Density-matrix conditions for 6-vinylfulvene in the Hubbard model

The molecule is C₈H₈, with the SMILES C=CC=C1C=CC=C1. Its eight carbons, numbered in that order, have one π orbital each, and the eight bonds are 1–2–…–8 and 4–8. The Hamiltonian is H = −Σ tᵢⱼhᵢⱼ + U Σ nᵢ↑nᵢ↓, where hᵢⱼ = Σσ (c†ᵢσ cⱼσ + h.c.) hops along a bond. The hopping tᵢⱼ is 0.9 on 2–3, 4–5, 4–8 and 6–7, and 1.1 on the other bonds, with U = 8.

We bound E₀, the lowest energy of this finite lattice model with eight π electrons and any spin, by minimizing ⟨H⟩ under conditions that every two-electron density matrix obeys. The dual solutions are verified in interval arithmetic.

Bounds are rounded outwards (lower ones down, upper ones up, after a tiny safety margin that can shift even round values). Gaps, gains and their percentages come from the printed numbers.

The Hückel levels are −2.139, −1.486, −0.788, −0.738, 0.284, 1.274, 1.638 and 1.955, so eight free electrons close a shell below a gap of 1.022. The best determinant found, which breaks spin symmetry with |n↑ − n↓| up to 0.96, gives E₀ ≤ −1.804 and a Lanczos vector of spin 0 over 4900 determinants gives E₀ ≤ −2.753, a correlation energy of 0.949.

Averaged over spin rotations and the symmetry (5↔8, 6↔7), the one- and two-electron density matrices have 616 distinct entries, which fix ⟨H⟩ and are tied by ⟨Σnᵢ⟩ = 8 and ⟨c†c(Σnᵢ − 8)⟩ = 0. Condition D asks for ⟨A†A⟩ ≥ 0 for every combination A of products cc, which gives blocks of 36 singlet and 28 triplet pairs. Alone, it lets all 28 electron pairs take the ground state of two electrons with the one-body terms divided by 7. That energy is at least −0.5359 for a singlet and −0.5180 for a triplet, so E₀ ≥ 28×(−0.5359) = −15.0052. This puts 6.58 electrons in one orbital.

Q does the same for c†c†, and G for c†c less a constant, with 64 charge and 64 spin operators. T1 and T2 ask for ⟨A†A + AA†⟩ ≥ 0 with A made of ccc or of c†cc, in which three-electron terms cancel; T2 has 512 spin-½ and 224 spin-3/2 operators. Symmetry splits the blocks further.

conditions | largest block | seconds | E₀ ≥ | gap/correlation energy
DQ | 24 | 0.6 | −5.332 | 272%
DG | 40 | 1.3 | −3.156 | 42%
DQG | 40 | 1.6 | −3.100 | 37%
DQG + T1 | 94 | 4.7 | −2.837 | 8.9%
DQG + T2 terms within a bond | 40 | 1.8 | −3.075 | 34%
DQG + T2 terms on any two atoms | 108 | 2.8 | −2.822 | 7.3%
DQG + T1 + T2 | 288 | 38 | −2.779 | 2.7%

The optima found violate the missing conditions by these lowest eigenvalues, for A with a unit vector of coefficients over distinct products of spin orbitals.

optimum | Q (singlet, triplet) | G (charge, spin) | T1 (spin ½, 3/2) | T2 (spin ½, 3/2)
D | −2.7, −2.7 | −6.5, −20 | −2.8, −2.8 | −20, −20
DQ | imposed | −0.86, −0.86 | −0.21, −0.13 | −0.96, −0.88
DG | −0.055, −0.010 | imposed | −0.14, −0.054 | −0.17, −0.10
DQG | imposed | imposed | −0.096, −0.055 | −0.13, −0.098
DQG + T1 | imposed | imposed | imposed | −0.032, −0.035

A most violated T2 operator at the DQG optimum has 3%, 55% and 42% of its weight on one, two and three atoms. Of the 0.321 that T1 and T2 gain together, T1 alone brings 82% and T2 within bonds 8%. Taking one block out of DQG lowers its unrounded bound by 0.259 for G's spin block, 0.091 for G's charge block, 0.054 for D's singlets and 0.054 for Q's singlets, and by under 0.001 for D's triplets or Q's triplets. Some of the uncertified optimal moments compare with the symmetry-averaged trial state's as follows.

moment | DQ | DQG | all five | trial state
⟨n₁⟩ | 0.998 | 1.000 | 1.000 | 1.000
⟨n₂⟩ | 0.998 | 0.999 | 1.000 | 1.000
⟨n₃⟩ | 0.992 | 0.998 | 0.999 | 0.999
⟨n₄⟩ | 0.994 | 0.999 | 0.998 | 0.998
⟨n₅⟩ | 1.004 | 1.001 | 1.001 | 1.001
⟨n₁↑n₁↓⟩ | 0.030 | 0.028 | 0.030 | 0.031
⟨n₂↑n₂↓⟩ | 0.030 | 0.039 | 0.039 | 0.039
⟨n₃↑n₃↓⟩ | 0.031 | 0.036 | 0.038 | 0.038
⟨n₄↑n₄↓⟩ | 0.032 | 0.045 | 0.045 | 0.044
⟨n₅↑n₅↓⟩ | 0.035 | 0.038 | 0.039 | 0.039
⟨h₁₂⟩ | 1.420 | 0.856 | 0.917 | 0.933
⟨h₂₃⟩ | 0.408 | 0.558 | 0.380 | 0.343
⟨h₃₄⟩ | 1.331 | 0.779 | 0.867 | 0.901
⟨h₄₅⟩ | 0.375 | 0.515 | 0.358 | 0.307
⟨h₅₆⟩ | 1.380 | 0.815 | 0.900 | 0.928
⟨S₁·S₂⟩ | −1.723 | −0.600 | −0.646 | −0.664
⟨S₂·S₃⟩ | −0.217 | −0.331 | −0.176 | −0.143
⟨S₃·S₄⟩ | −1.508 | −0.489 | −0.571 | −0.613
⟨S₄·S₅⟩ | −0.174 | −0.291 | −0.147 | −0.098
natural occupation 3 | 1.734 | 1.356 | 1.405 | 1.429
natural occupation 4 | 1.734 | 1.342 | 1.379 | 1.398
natural occupation 5 | 0.268 | 0.793 | 0.689 | 0.651
natural occupation 6 | 0.263 | 0.500 | 0.519 | 0.520

As U varies, the first three rungs give these lower bounds.

U | best determinant | trial spin | E₀ ≤ | DQ | DG | DQG | last gap/correlation energy
−4 | −19.561 | 0 | −20.822 | −112.001 | −21.101 | −21.059 | 19%
1 | −8.287 | 0 | −8.443 | −8.855 | −8.470 | −8.464 | 13%
2 | −6.277 | 0 | −6.912 | −7.944 | −7.012 | −6.990 | 12%
4 | −3.523 | 0 | −4.772 | −6.741 | −5.056 | −5.002 | 18%
8 | −1.804 | 0 | −2.753 | −5.332 | −3.156 | −3.100 | 37%
16 | −0.907 | 0 | −1.440 | −3.886 | −1.764 | −1.732 | 55%